Building a superpotential for the Lennard-Jones (8,6) potential in two dimensions, one function at a time

In the continuum in two dimensions, H = −∇² + V(r) (ħ = 1, mass ½), with V(r) = 30(3/r⁸ − 4/r⁶). Bound the lowest level E with m = 0 and with |m| = 2 by factorizing H. Errors are relative to the binding energy.

Bounds are rounded outwards (lower ones down, upper ones up). Errors come from the printed numbers, unless stated otherwise.

For m = 0 and any φ(r), let A = d/dr − 1/(2r) + φ. On reduced radial functions H = A†A + L, where L = V + φ′ + φ/r − φ², so E ≥ inf L (Barta), as A†A ≥ 0. If the solution of Au = 0 has a finite norm and energy, it gives the upper bound ⟨L⟩. Maximizing inf L is a convex problem. Of 30 candidate terms, each step adds the one that does best and can be rounded and proved in interval arithmetic, with near ties going to the shorter formula. A few of the others, picked by rank, are compared with it, using unrounded and uncertified optima. The tables give each step's bounds, L at a few radii, and the time to round and prove the lower bound. Errors are measured from the middle of the node count's interval.

1. Alone, e^(−5r) leaves an error of 164%. Using 1/r⁴ instead would make it 1.1 times as large, and using r e^(−5r) instead would make it 1.1 times as large. With φ = −288e^(−5r), L = 90/r⁸ − 120/r⁶ − 288e^(−5r)/r + 1440e^(−5r) − 82944e^(−10r) ≥ −26.1, tightest at r ≈ 1.0.
2. Adding a constant removes 96% of the error. That gain would be about as large with r/√(0.04 + r²), 99% with r e^(−r) and 62% with 1/r⁴. With φ = −766e^(−5r) + 3.12, L = 90/r⁸ − 120/r⁶ + 3.12/r − 9.7344 − 766e^(−5r)/r + 8609.84e^(−5r) − 586756e^(−10r) ≥ −10.49, tightest at r ≈ 0.97 and 1.4.
3. Adding r e^(−5r) removes 16% of the error. That gain would be 21% as large with r/√(0.04 + r²), 12% with 1/(0.2 + r) and 4.2% with 1/r⁴. With φ = −949e^(−5r) + 2.9 + 199r e^(−5r), L = 90/r⁸ − 120/r⁶ + 2.9/r − 8.41 − 949e^(−5r)/r + 10647.2e^(−5r) − 2149.2r e^(−5r) − 900601e^(−10r) + 377702r e^(−10r) − 39601r²e^(−10r) ≥ −10.39, tightest at r ≈ 0.94 and 1.3.
4. Adding r/(4 + r²) removes 39% of the error. That gain would be 98% as large with 1/r⁴. With φ = −1184e^(−5r) − 3 + 588r e^(−5r) + 24.16r/(4 + r²), φ′ = 5920e^(−5r) + 588(1 − 5r)e^(−5r) − 24.16(2 + r)(r − 2)/(4 + r²)² and L ≥ −10.19, tightest at r ≈ 0.93 and 1.3.
5. Adding 1/r⁴ removes 58% of the error. That gain would be 76% as large with 1/r³. With φ = −948e^(−5r) − 1.3 + 661r e^(−5r) + 18.7r/(4 + r²) − 2.739/r⁴, φ′ = 4740e^(−5r) + 661(1 − 5r)e^(−5r) − 18.7(2 + r)(r − 2)/(4 + r²)² + 10.956/r⁵ and L ≥ −10.01, tightest at r ≈ 0.92, 1.2 and 2.1.

A validated node count gives −9.878 < E < −9.877.
step | lower | error | upper | error | L(0.8) | L(1) | L(1.2) | L(1.5) | L(2) | time
1 | −26.1 | 164% | u ∉ L² | – | 70.6 | −26.0 | −16.8 | −6.4 | −1.5 | 10 ms
2 | −10.49 | 6.2% | ∞ | – | 16.17 | −10.40 | −10.24 | −10.38 | −9.33 | 20 ms
3 | −10.39 | 5.2% | ∞ | – | 6.43 | −10.18 | −10.31 | −9.87 | −8.22 | 30 ms
4 | −10.19 | 3.2% | u ∉ L² | – | 1.97 | −10.01 | −10.13 | −9.95 | −9.21 | 50 ms
5 | −10.01 | 1.3% | u ∉ L² | – | −4.80 | −9.90 | −10.00 | −9.85 | −10.00 | 90 ms

Refitting without one term multiplies the final unrounded error by 23 (e^(−5r)), 1.0 (a constant), 4.8 (r e^(−5r)), 2.4 (r/(4 + r²)) and 2.4 (1/r⁴). At step 5 the dual optimum (uncertified), the lowest-energy distribution that these terms can't rule out, puts probabilities 0.1582, 0.7165 and 0.1253 at r ≈ 0.9123, 1.208 and 2.062. Its ⟨r⟩ ≈ 1.27 and ⟨V⟩ ≈ −16.9 compare with the true 1.24 and −16.8.

For |m| = 2, L = V + φ′ + 5φ/r − φ².

1. Alone, r e^(−0.04r²) leaves an error of 217%. Using r e^(−0.2r) instead would make it about the same, and using r/(25 + r²) instead would make it about the same. With φ = 2r e^(−0.04r²), L = 90/r⁸ − 120/r⁶ + 12e^(−0.04r²) − 0.16r²e^(−0.04r²) − 4r²e^(−0.08r²) ≥ −22.4, tightest at r ≈ 1.0.
2. Adding r e^(−4r²) removes 56% of the error. That gain would be 38% as large with 1/r⁴. With φ = 2.06r e^(−0.04r²) − 129r e^(−4r²), L = 90/r⁸ − 120/r⁶ + 12.36e^(−0.04r²) − 0.1648r²e^(−0.04r²) − 4.2436r²e^(−0.08r²) − 774e^(−4r²) + 1032r²e^(−4r²) + 531.48r²e^(−4.04r²) − 16641r²e^(−8r²) ≥ −13.88, tightest at r ≈ 0.98 and 3.9.
3. Adding r e^(−0.25r²) removes 87% of the error. That gain would be 99% as large with r/(4 + r²). With φ = 1.4r e^(−0.04r²) − 175r e^(−4r²) + 2.05r e^(−0.25r²), φ′ = (1.4 − 0.112r²)e^(−0.04r²) + 175(8r² − 1)e^(−4r²) + 1.025(2 − r²)e^(−0.25r²) and L ≥ −7.94, tightest at r ≈ 0.91 and 1.2.

A validated node count gives −7.073 < E < −7.072.
step | lower | error | upper | error | L(0.8) | L(1) | L(1.2) | L(1.5) | L(2) | time
1 | −22.4 | 217% | u ∉ L² | – | 87.8 | −22.3 | −13.3 | −3.9 | −3.5 | 10 ms
2 | −13.88 | 96% | u ∉ L² | – | 41.25 | −13.70 | −8.98 | −3.72 | −3.88 | 30 ms
3 | −7.94 | 12% | u ∉ L² | – | 15.37 | −6.92 | −7.86 | −6.87 | −6.90 | 40 ms

At step 3 the dual optimum (uncertified), the lowest-energy distribution that these terms can't rule out, puts probabilities 0.1472, 0.8107 and 0.0421 at r ≈ 0.9170, 1.247 and 2.704. Its ⟨r⟩ ≈ 1.26 and ⟨V⟩ ≈ −16.6 compare with the true 1.27 and −16.1.